The 0–0 Franck–Condon factor for ¹²¹Sb³⁵Cl → ¹²¹Sb³⁵Cl⁺

In the photoionization of ¹²¹Sb³⁵Cl, each electronic state has a vibrational Hamiltonian H = −B d²/dρ² + V on ρ = r/rₑ > 0, where r is the bond length and z = 1 − 1/ρ. In cm⁻¹, for the reduced mass 27.124 u, without rotation or electron spin:

¹²¹Sb³⁵Cl (³Σ⁻): rₑ = 2.358 Å, B = 0.1118, V = 308700z² − 424000z³ − 250000z⁴ − 910000z⁵ + 22000000z⁶, fitted to CCSD(T)/def2-TZVPP energies from 2.15 to 2.68 Å.
¹²¹Sb³⁵Cl⁺ (²Π): rₑ = 2.252 Å, B = 0.1225, V = 413400z² − 531000z³ − 604000z⁴ − 1735000z⁵ + 41000000z⁶, fitted to CCSD(T)/def2-TZVPP energies from 2.06 to 2.54 Å.

Outside those ranges each V is only made to keep a single well. These rounded numbers define the problem. Use energy bounds to enclose q, the squared overlap in r of the two exact ground states. All claims are about this model, not about experiment.

Bounds, including any figure marked "at least", are rounded outwards (lower ones down, upper ones up), with Eckart's ε − L and α rounded up, and β − L down. Percentages, ratios and ⟨V⟩ (as ε less the kinetic energy) come from the printed numbers, but ε − L for several functions does not.

If a trial state has energy ε, and L ≤ E₀ and ε < β ≤ E₁, then Eckart's inequality limits its angle α from the ground state: sin²α ≤ (ε − L)/(β − L), in radians. A better L is Temple's, ε − σ²/(β − ε), where σ² is the energy variance. Kratzer's potential D(z − η)² supplies a first L, and β, through its levels D(1 − η)²(1 − g/n²), with g = D/B and n = v + ½ + √(g + ¼).

For ¹²¹Sb³⁵Cl, V ≥ 242100(z − 0.00023)² − 0.06 (g = 2165500) gives L = 164.3, and V ≥ 240000z² gives β = 490.6. The state ρ^1660.03 exp(−1658ρ) has kinetic energy 0.1118·1658²/3319.06 = 92.5968 and ⟨V⟩ ≈ 92.8680, so ε ≤ 185.4648. Then sin²α ≤ 21.2/326.3, and α ≤ 0.258. Its energy variance is 29.87, so Temple's bound is L = 185.3669, which gives sin²α ≤ 0.0979/305.2 and α ≤ 0.0180. On a grid, uncertified, α = 0.0049.

For ¹²¹Sb³⁵Cl⁺, V ≥ 331100z² (g = 2702900) gives L = 201.3, and V ≥ 333000(z − 0.0006)² − 1 gives β = 603.3. The state ρ^1833.97 exp(−1832ρ) has kinetic energy 0.1225·1832²/3666.94 = 112.1200 and ⟨V⟩ ≈ 112.5401, so ε ≤ 224.6601. Then sin²α ≤ 23.4/402.0, and α ≤ 0.244. Its energy variance is 34.92, so Temple's bound is L = 224.5678, which gives sin²α ≤ 0.0923/378.7 and α ≤ 0.0157. On a grid, uncertified, α = 0.0044.

In r the trial states decay as exp(−703.13825r) and exp(−813.49911r), and peak at 2.3609 and 2.2544 Å. With I(n, k) = Γ(n)/kⁿ their overlap is

I(3495, 1516.63736)/√(I(3321.06, 1406.2765)·I(3668.94, 1626.99822)) ≈ 0.39499 ≈ cos 1.16474.

Angles between states obey the triangle inequality, so with Temple's bounds the exact states are 1.16474 ± 0.0337 apart, and 0.132 ≤ q ≤ 0.182. The table's later rows mix in neighbouring powers of ρ, equally on both sides, and θ is the angle between the two trial states.

functions | L from | ε − L of ¹²¹Sb³⁵Cl | α of ¹²¹Sb³⁵Cl | ε − L of ¹²¹Sb³⁵Cl⁺ | α of ¹²¹Sb³⁵Cl⁺ | θ | q | width/0.156128 | time
1 | Kratzer | 21.2 | 0.258 | 23.4 | 0.244 | 1.1647 | [0.00, 0.63] | 404% | –
1 | Temple | 0.0979 | 0.0180 | 0.0923 | 0.0157 | 1.16474 | [0.132, 0.182] | 32% | 7 ms
3 | Temple | 0.0979 | 0.0180 | 0.0919 | 0.0156 | 1.16489 | [0.132, 0.182] | 32% | 8 ms
5 | Temple | 3.63×10⁻⁵ | 0.000345 | 2.49×10⁻⁵ | 0.000257 | 1.1646071 | [0.15567, 0.15656] | 0.57% | 10 ms
7 | Temple | 5.05×10⁻⁷ | 4.07×10⁻⁵ | 5.58×10⁻⁷ | 3.84×10⁻⁵ | 1.16459667 | [0.15606, 0.15618] | 0.077% | 20 ms
9 | Temple | 1.04×10⁻⁸ | 5.84×10⁻⁶ | 3.87×10⁻⁹ | 3.20×10⁻⁶ | 1.164596170 | [0.156114, 0.156128] | 0.0090% | 30 ms

Three functions gain almost nothing over one. From 1 to 9 functions the sum of Temple's two gaps shrinks 1.3×10⁷-fold, but that of the angles, which go as their square roots, only 3700-fold. In the last row ¹²¹Sb³⁵Cl contributes 65% of the total. Harmonic states exp(−a(r − rₑ)²/2), with a₁ = 298.855 and a₂ = 362.227 Å⁻² and centres 0.106 Å apart, would give q = [2√(a₁a₂)/(a₁ + a₂)]·exp(−0.106²a₁a₂/(a₁ + a₂)) ≈ 0.15810, too high by at least 0.0019. In the Franck–Condon approximation, at least 84.3% of the transitions leave ¹²¹Sb³⁵Cl⁺ vibrationally excited. The nine functions put the zero-point energies in [185.43794, 185.43795] and [224.63419, 224.63420], so it changes by an amount in [39.19624, 39.19626] cm⁻¹.

Gaps and ratios use the printed bounds unless stated. Intermediate decimals and uncertified values are each rounded from full precision.